A one-dimensional cluster A₃B with contact forces

The real line holds three bosons A of mass 3 and one particle B of mass 2. H = Σpᵢ²/2mᵢ + Σgᵢⱼδ(xᵢ − xⱼ) over six pairs (ħ = 1), where g(AA) = −1 and g(AB) = −3. Is A₃B stable, and where is the bottom E of its spectrum?

Decimal bounds, including those on the margin of stability, are rounded outwards (lower ones down, upper ones up). Percentages come from the printed bounds.

A pair of reduced mass μ has the cusp exp(−κ|x|), with κ = −μg: κ(AA) = 1 × 3/2 = 3/2 and κ(AB) = 3 × 6/5 = 18/5. So A₂ is bound at −½ × 3/2 × 1 = −3/4 and AB is bound at −½ × 18/5 × 3 = −27/5.

Hall–Post: the internal kinetic energy is the sum of the pairs' relative ones with weights (mᵢ + mⱼ)/11, and each weight divides that pair's energy. That gives E ≥ −3 × (3/4)/(6/11) − 3 × (27/5)/(5/11) = −7953/200 = −39.7650.

Barta: E is at least the least Hψ/ψ of any positive ψ. The product ψ of the six cusps cancels every δ, and decays in each gap at the rate a = Σκ of the pairs spanning it. With vᵢ = −∂ᵢ ln ψ/mᵢ, the two orderings up to reflection have
ordering | a | v | Hψ/ψ = −Σ½mv² | probability
AAAB | 33/5, 51/5, 54/5 | −11/5, −6/5, −1/5, 27/5 | −363/50 − 54/25 − 3/50 − 729/25 = −966/25 | 11/29
AABA | 33/5, 51/5, 33/5 | −11/5, −6/5, 9/5, 11/5 | −363/50 − 54/25 − 81/25 − 363/50 = −498/25 | 18/29
The least value, in AAAB, proves E ≥ −966/25 = −38.6400. The probabilities go as 1/Πa, and averaging gives E ≤ −3918/145 ≤ −27.0206.

The v need not be a gradient. Squaring ∂ᵢ + mᵢvᵢ proves E ≥ −max Σ½mv² whenever the separation speeds of two neighbours, before and after their exchange, add up to at least −2g: 2 for AA and 6 for AB. The optimum rounds to this, with v reversed and negated in mirror images.
ordering | v | Σ½mv²
AAAB | −2.01, −1.01, −0.01, 4.53 | 28.11135
AABA | −2.49, −1.49, 1.51, 2.97 | 28.14175
In AABA, for instance, AA has 2 × 1 = 2, AB has 3 + 3 = 6 with ABAA and BA has 1.46 + 4.54 = 6 with AAAB. Hence E ≥ −28.14175.

For an upper bound, let the rate in a gap depend freely on the two groups that it separates: a = 7.3 for A–A₂B, 9.7 for B–A₃ and 10.6 for A₂–AB.
ordering | probability | v | Σ½mv² | contacts Σga
AAAB | 0.4294 | −73/30, −1.1, 0.3, 4.85 | 34.35 | −7.3 − 10.6 − 29.1 = −47
AABA | 0.5706 | −73/30, −1.1, 1.65, 73/30 | 22.30 | −7.3 − 31.8 − 21.9 = −61
The unrounded entries give E ≤ −27.5115, and sums of 3, 8 and 24 such functions, with identical particles told apart and then symmetrized, give −27.6467, −27.7002 and −27.7149 (0.88 s).

Against E ≤ −27.7149, relative gaps are 43% for Hall–Post, 39% for Barta and 1.5% for the unrounded v, whose bound is −28.1267 (6 ms). Uncertified, the optimum's multipliers (and the trial state) give probability 0.504 (0.547) to AABA and 0.496 (0.453) to AAAB, while ⟨δ⟩ is 3.74 (3.90) for AA and 5.00 (4.86) for AB.

The same bound on the fragments gives thresholds of at least −14.5856 for A + A₂B, −123/20 for A₂ + AB and −3 for B + A₃. So A₃B is stable, by at least 13.1293, or about 47% of |E|.